The third electron miniband of a nonpolar GaN/AlGaN superlattice with six layers in 14.1 nm

At zero in-plane momentum, an electron's envelope u(z) has H = −(d/dz) p (d/dz) + V, with p = (38.1/m) meV nm² for a relative mass m. These model layers repeat without end:

layer | material | d (nm) | V (meV) | m
1 | Al0.25Ga0.75N | 0.8 | 400 | 0.23
2 | GaN | 4 | 0 | 0.2
3 | Al0.25Ga0.75N | 1.5 | 400 | 0.23
4 | GaN | 3 | 0 | 0.2
5 | Al0.25Ga0.75N | 0.8 | 400 | 0.23
6 | GaN | 4 | 0 | 0.2

Enclose miniband 3 for all Bloch vectors, in meV.

All bounds are rounded outwards (lower ones down, upper ones up). Widths, gaps and percentages come from the printed bounds.

A free (Neumann) cut lets u jump, so it can only lower the levels. A hard (Dirichlet) one forces u = 0, and can only raise them. Neither leaves any dependence on the Bloch vector. Cutting all six interfaces leaves boxes with levels V + p(jπ/d)², from j = 0 if free and j = 1 if hard. Here p ≈ 165.652, 190.50, 165.652, 190.50, 165.652, 190.50 and pπ²/d² ≈ 2554.6, 117.51, 726.63, 208.91, 2554.6, 117.51. Rounded outwards, the free levels start 0, 0, 0, 117 and the hard ones 118, 118, 209, 471.

Cutting through the middles of layers 1, 3 and 5 leaves three wells.

between layers | lowest free levels ≥ | lowest hard levels ≤
1 and 3 | 48.8, 198.3 | 74.7, 298.3
3 and 5 | 69.7, 282.9 | 116.5, 464.1
5 and 1 | 43.3, 185.6 | 81.1, 324.8

Sorted, these put miniband 3 in [69.7, 116.5] and miniband 4 above 185.6, which proves a gap between them.

Each level is certified by a count. A layer's solution with end values u and w gives ⟨H − E⟩ = a(u² + w²) − 2buw, where q = √(|E − V|/p), a = pq cot qd and b = pq/sin qd (hyperbolic if E < V). Adding these forms gives an exact Schur complement, a cyclic matrix in which neighbouring interfaces couple by −b (the last by +b if u is antiperiodic). So the levels below E number Σ ⌊qd/π⌋, over layers with E > V, plus that matrix's negative pivots (Wittrick–Williams).

By Floquet theory the bottom of miniband 3 is the third periodic level. At E = 93.1, with p and q unrounded in the later columns:

layer | E − V | q | qd | a | b
1 | −306.9 | 1.3611 | 1.089 | 283.089 | 171.175
2 | 93.1 | 0.6991 | 2.796 | −370.262 | 393.484
3 | −306.9 | 1.3611 | 2.042 | 233.203 | 59.540
4 | 93.1 | 0.6991 | 2.097 | −77.395 | 154.031
5 | −306.9 | 1.3611 | 1.089 | 283.089 | 171.175
6 | 93.1 | 0.6991 | 2.796 | −370.262 | 393.484

From the interface before layer 1, the diagonal is −87.173, −87.173, −137.059, 155.808, 205.694, −87.173 and the corner entry −393.484. These rounded entries have pivots −87.2, 249, −759, 160, 57.9, 1.9, of the same signs as the exact ones, so the count is 0 + 2 = 2 and the bottom is above 93.1.

The top of miniband 3 is the third antiperiodic level. At E = 97.2:

layer | E − V | q | qd | a | b
1 | −302.8 | 1.3520 | 1.082 | 282.14 | 171.60
2 | 97.2 | 0.7143 | 2.857 | −465.57 | 485.04
3 | −302.8 | 1.3520 | 2.028 | 231.86 | 59.98
4 | 97.2 | 0.7143 | 2.143 | −87.63 | 161.85
5 | −302.8 | 1.3520 | 1.082 | 282.14 | 171.60
6 | 97.2 | 0.7143 | 2.857 | −465.57 | 485.04

From the interface before layer 1, the diagonal is −183.43, −183.43, −233.71, 144.23, 194.51, −183.43 and the corner entry 485.04. These rounded entries have pivots −183, −22.9, 10041, 144, 12.4, −53.9, of the same signs as the exact ones, so the count is 0 + 3 = 3 and the top is below 97.2.

Bisecting on the same count gives the levels for each choice of cut:

cut at | bottom ≥ | top ≤ | excess over the last row's width | time
every interface | 0 | 209 | 5060% | –
every barrier | 69.7 | 116.5 | 1056% | 0.4 s
middle of layer 1 only | 91.98 | 97.95 | 47% | 77 ms on average
middle of layer 2 only | 69 | 201 | 3159% | –
middle of layer 3 only | 89.1 | 100.7 | 186% | –
middle of layer 4 only | 91 | 204 | 2690% | –
middle of layer 5 only | 75.8 | 108.2 | 700% | –
middle of layer 6 only | 73 | 201 | 3060% | –
no cut | 93.10 | 97.15 | – | 62 ms

The free cut in layer 5 loses about 17 at the bottom. Adding γu² just after it and subtracting γu² just before it changes nothing in the uncut crystal, but makes the bound 88.71 at γ = −150, 93.10 at γ = −290 and 82.95 at γ = −580 meV nm. These γ are chosen from the uncut crystal's edge state, as about half, once and twice its p(du/dz)/u ≈ −291 there.

With no cut, the bottom is also at most 93.11 and the top at least 97.14, so the width lies in [4.03, 4.05]. Miniband 2 ends in [68.45, 68.46], so the gap below lies in [24.64, 24.66]. Miniband 4 starts in [205.49, 205.50], so the gap above lies in [108.34, 108.36].